Pairing of 5 active protons in the orbits above ⁷⁸Ni: quasi-spin bounds

Above a frozen core, the model keeps four levels (f5/2, p3/2, p1/2, g9/2) at ε = 0, 1.1, 2.5, 4 MeV, with room for 3, 2, 1, 5 time-reversed pairs. Of the 5 protons, one in f5/2 stays unpaired (seniority 1), and its fixed energy 0 is left out. With p_j pairs in level j, and S₊ = Σ S_j₊ creating a pair in any state,
H = 2.2 p₂ + 5 p₃ + 8 p₄ − G S₊S₋, G = 0.6 MeV.
Bound the lowest energy E in this sector.

Bounds are rounded outwards (lower ones down, upper ones up), and the terms that go into them to the safe side. Gaps come from the printed numbers, unless stated otherwise.

Blocking leaves Ω = 2, 2, 1, 5 places for 2 pairs. The levels are quasi-spins 1, 1, 1/2, 5/2, with S_j₊S_j₋ = p_j(Ω_j − p_j + 1). The Fermi sea p = (2, 0, 0, 0) gives E ≤ 0 − 0.6·(2·1) = −1.2. The total quasi-spin is ≤ 5, so its Casimir gives S₊S₋ ≤ 2·9 = 18 and E ≥ 0 − 0.6·18 = −10.8. The state φ that attains 18 fills each level to 1/5, and has energy (1/5)·49.4 − 10.8 ≤ −0.92.

Cooper pairs as bosons. Since p_j ≥ S_j₊S_j₋/Ω_j, Cauchy–Schwarz shows that each pair has at least the energy z, for any z < 0 with G Σ Ω_j/(2ε_j − z) ≤ 1. At z = −2.902 that sum is 0.6·(2/2.902 + 2/5.102 + 1/7.902 + 5/10.902) < 1, so E ≥ 2·(−2.902) ≥ −5.81.

Cauchy–Schwarz. With weights w = 0.351, 0.272, 0.083, 0.294 of sum 1, S₊S₋ ≤ Σ S_j₊S_j₋/w_j, so H ≥ Σ f_j(p_j) with convex f_j:
f₁ = −(0.6/0.351) p(3 − p), increments −3.42, 0
f₂ = 2.2 p − (0.6/0.272) p(3 − p), increments −2.21, 2.20
f₃ = 5 p − (0.6/0.083) p(2 − p), increments −2.23
f₄ = 8 p − (0.6/0.294) p(6 − p), increments −2.20, 1.88, 5.96, 10.04, 14.12
The 2 smallest increments end at −2.23 (next: −2.21) and give p = (1, 0, 1, 0), so E ≥ −3.419 + 0 − 2.229 + 0 ≥ −5.65.

Two-level pieces. Write H as a sum of three pieces, each with one step of the spectrum and a share of G, so that E is at least the sum of their minima. With q pairs above level k, a piece is tridiagonal in q, for two quasi-spins that Perron–Frobenius makes maximal.
k | piece | quasi-spins | q | lowest ≥
1 | 2.2 q − 0.222 S₊S₋ | 1, 4 | 0 to 2 | −1.380
2 | 2.8 q − 0.21 S₊S₋ | 2, 3 | 0 to 2 | −1.945
3 | 3 q − 0.168 S₊S₋ | 5/2, 5/2 | 0 to 2 | −1.737
Piece 1 has diagonal (−0.444, −0.02, 1.292) and off-diagonal −0.222·(4, √28). Shifted by 1.380, its pivots are 0.936, 0.518, 0.0056 > 0.
Piece 2 has diagonal (−1.26, 0.7, 3.5) and off-diagonal −0.21·(6, √40). Shifted by 1.945, its pivots are 0.685, 0.327, 0.056 > 0.
Piece 3 has diagonal (−1.344, 1.32, 4.656) and off-diagonal −0.168·(√40, √40). Shifted by 1.737, its pivots are 0.393, 0.184, 0.27 > 0.
Summing all three, E ≥ −5.07.

Barta. No off-diagonal element of H is positive, so E is at least the least local energy Hψ/ψ of any ψ > 0. With the amplitude Π x_j^p_j on each placement of the 2 pairs, Hψ/ψ = Σ 2ε_j p_j − G[2 + (Σ p_j/x_j)(Σ (Ω_j − p_j) x_j)]. For x = 1, 0.569, 0.364, 0.266, the five lowest of the 9 fillings p and the highest are
(0, 0, 1, 1): 13 − 0.6·(2 + 6.5067·4.202) ≥ −4.605
(0, 0, 0, 2): 16 − 0.6·(2 + 7.5188·4.3) ≥ −4.599
(2, 0, 0, 0): 0 − 0.6·(2 + 2·2.832) ≥ −4.599
(0, 2, 0, 0): 4.4 − 0.6·(2 + 3.515·3.694) ≥ −4.591
(0, 1, 1, 0): 7.2 − 0.6·(2 + 4.5048·3.899) ≥ −4.539
(1, 0, 0, 1): 8 − 0.6·(2 + 4.7594·3.566) ≥ −3.384
So E ≥ −4.605.

The projected BCS state (S₁₊ + 0.57 S₂₊ + 0.35 S₃₊ + 0.24 S₄₊)²|blocked⟩/2! has a squared norm of about 3.56, the t² coefficient of (1 + t)² (1 + 0.3249 t)² (1 + 0.1225 t) (1 + 0.0576 t)⁵. It has ⟨p⟩ ≈ 1.16, 0.499, 0.101, 0.243 and, from unrounded values, Σ 2ε_j⟨p_j⟩ ≤ 3.5459 and ⟨S₊S₋⟩ ≥ 12.9929, so E ≤ 3.5459 − 0.6·12.9929 ≤ −4.249. Barta's least and greatest local energies Hψ/ψ for a converged ψ > 0 (9 components, 10 ms) give −4.261 ≤ E ≤ −4.260, with ⟨p⟩ ≈ 1.16, 0.495, 0.0991, 0.247. That upper bound is a gain of 3.06 MeV on the sea, of which this projected state misses 0.36%.

The column G = 0.6 gives the gap from each lower bound above to −4.260, as a share of that gain. The other two use their own gains, and retuned, unrounded bounds.
method | G = 0.15 | G = 0.6 | G = 2.4 | time
Casimir | 2206% | 214% | 31% | <1 ms
bosons | 24% | 51% | 17% | 60 ms
Cauchy–Schwarz | 1.3% | 45% | 17% | 40 ms
two-level pieces | 194% | 26% | 0.83% | 20 ms
Barta | 75% | 11% | 0.37% | 20 ms